Lower bounds from spin-reflection positivity for a C₁₂H₁₂ hydrocarbon with one octagon in the Pariser–Parr–Pople model

The molecule is C₁₂H₁₂, with the SMILES C=CC1=CC(=C)C(=C)C=CC=C1. Its 12 carbons, numbered in that order, have one π orbital each, and the 12 bonds are 1–2–3–4–5–6, 7–8, 9–10–11–12, 3–12, 5–7 and 7–9. The Hamiltonian is H = −Σ tᵢⱼhᵢⱼ + U Σ nᵢ↑nᵢ↓ + Σ Vᵢⱼ(nᵢ − 1)(nⱼ − 1), where hᵢⱼ = Σσ (c†ᵢσ cⱼσ + h.c.) hops along a bond. The hopping tᵢⱼ is 2.2 eV on 2–3, 3–12, 4–5, 5–7, 7–9 and 10–11, and 2.6 eV on the other bonds, with U = 8 eV. The geometry is idealized as flat, with bonds of 1.4 Å, regular rings, radial bonds from the rings and 120° angles in the chains; 1–2–3–4 is trans. The last sum has each pair of atoms once. At r Å apart, Vᵢⱼ is the screened form U/(2√(1 + 0.6117r²)) rounded to 0.01 eV, which at the shortest distances gives 2.70 eV at 1.40 Å, 1.93 eV at 2.328 Å and 1.87 eV at 2.42 Å.

E(M) is the lowest energy of this finite lattice model with 12 π electrons and Sᶻ = M, that is, with total spin at least M. We certify these energies and the spin gap.

Bounds are rounded outwards (lower ones down, upper ones up), unless marked ≈. Differences and percentages come from the printed numbers, and errors marked < are rounded up.

Atoms 1, 3, 5, 8, 9 and 11 form one sublattice, against six in the other, and we start from half the difference, M = 0. Exchange particles and holes for the down spins, with a sign on one sublattice. A state becomes a 924×924 matrix W, indexed by the occupations a of six up electrons and b of six down holes. H acts as L(W) = TW + WT + D∘W, where T is the spinless hopping, ∘ multiplies entries, and D(a, b) = ½Σᵢⱼ Vᵢⱼ(aᵢ − bᵢ)(aⱼ − bⱼ) with Vᵢᵢ = 8 eV. Moving one electron from atom 1 to 2 costs D = 8 − 2.7 = 5.3 eV. The matrix V has no eigenvalue below 4.57 eV, so the cross term −a·Vb is minus a Gram matrix.

Replacing a Hermitian W by |W| can't raise that term and changes no other, so some lowest state has W₀ ⪰ 0 (Lieb). If W ≻ 0 and L(W) ⪰ eW, then E(0) tr(W₀W) = tr(W₀L(W)) ≥ e tr(W₀W). This matrix form of Barta's bound needs only 924×924 factorizations for 853,776 amplitudes. The Hückel levels are ±5.257, ±4.250, ±3.769, ±2.559, ±1.490 and ±0.962 eV. W = 1 has L(W) = 2T, so the lowest six give e ≈ 2×(−18.287) = −36.574 eV. The best determinant found gives −20.69208 eV and a converged Lanczos vector −23.33448 eV. Errors below are measured from the latter, as shares of the correlation energy between the two, 2.64240 eV.

The matrix exp(−βT) is a projected spin-density-wave state, and multiplying its entries by exp(−gD), a Jastrow factor, keeps it positive (β and g are in 1/eV). With tr W² = 1 and δ = 10⁻⁷ added to the diagonal, the largest e and the Rayleigh quotient bracket E(0) (a dash is below −100):

β | g = 0 | g = 0.02 | g = 0.05 | g = 0.07 | g = 0.1
0.2 | [−25.9, −18.5] | [−26.5, −17.8] | [−27.4, −16.5] | [−28.0, −15.6] | [−28.9, −14.0]
0.4 | [–, −21.3] | [−62, −21.7] | [−24.5, −21.6] | [−24.9, −21.2] | [−25.9, −20.2]
0.5 | [–, −21.3] | [−91, −22.0] | [−29.5, −22.37] | [−24.27, −22.2] | [−25.2, −21.5]
1 | [–, −20.5] | [–, −21.6] | [−59, −22.75] | [−41, −23.07] | [−34, −22.98]
2 | [–, −20.1] | [–, −21.3] | [−96, −22.50] | [−75, −22.89] | [−59, −22.92]
5 | [–, −20.1] | [–, −21.2] | [–, −22.46] | [–, −22.86] | [–, −22.90]

The best lower bound here, at β = 0.5 and g = 0.07, errs by 35%, and the best upper bound, at β = 1 and g = 0.07, by 10%. The latter state's own lower bound is worse than that of W = 1. Lanczos vectors grown from W = 1 needn't be positive, so δ is tuned for their lower bounds.

steps | least eigenvalue of W | δ | E(0) ≥ | error | E(0) ≤ | error
4 | −0.04 | 0.1 | −29.49 | 233% | −18.217 | 194%
8 | −0.01 | 0.1 | −25.77 | 92% | −22.542 | 30%
12 | −0.007 | 0.1 | −29.36 | 228% | −23.288 | 1.8%
16 | −7×10⁻⁴ | 0.01 | −28.28 | 187% | −23.3319 | 0.098%
24 | −3×10⁻⁵ | 10⁻⁴ | −23.59 | 9.7% | −23.33448 | <0.0004%
32 | −6×10⁻⁷ | 3×10⁻⁶ | −23.363 | 1.1% | −23.33448 | <0.0004%

After 80 Lanczos steps, W's eigenvalues begin 0.849, 0.266, 0.216, 0.187 and 0.182, and two of the 924 are below 10⁻⁷. With δ = 10⁻⁹ it proves −23.33450 ≤ E(0) ≤ −23.33448 eV, in 9.7 s. Other sectors go the same way.

M | size of W | free electrons | E(M) ≥ | E(M) ≤ | E(M) − E(M − 1)
0 | 924 | −36.574 | −23.3345 | −23.3344 | –
1 | 792 | −34.650 | −21.8932 | −21.8931 | [1.4412, 1.4414]
2 | 495 | −31.670 | −19.8171 | −19.8170 | [2.0760, 2.0762]
3 | 220 | −26.552 | −16.6005 | −16.6004 | [3.2165, 3.2167]
4 | 66 | −19.014 | −11.8915 | −11.8914 | [4.7089, 4.7091]
5 | 12 | −10.514 | −6.3100 | −6.3099 | [5.5814, 5.5816]
6 | 1 | 0.000 | 0.0000 | 0.0000 | [6.3099, 6.3100]

So the ground state is a singlet, and the lowest state of higher spin is 1.4412 to 1.4414 eV above it, against 1.924 eV for free electrons.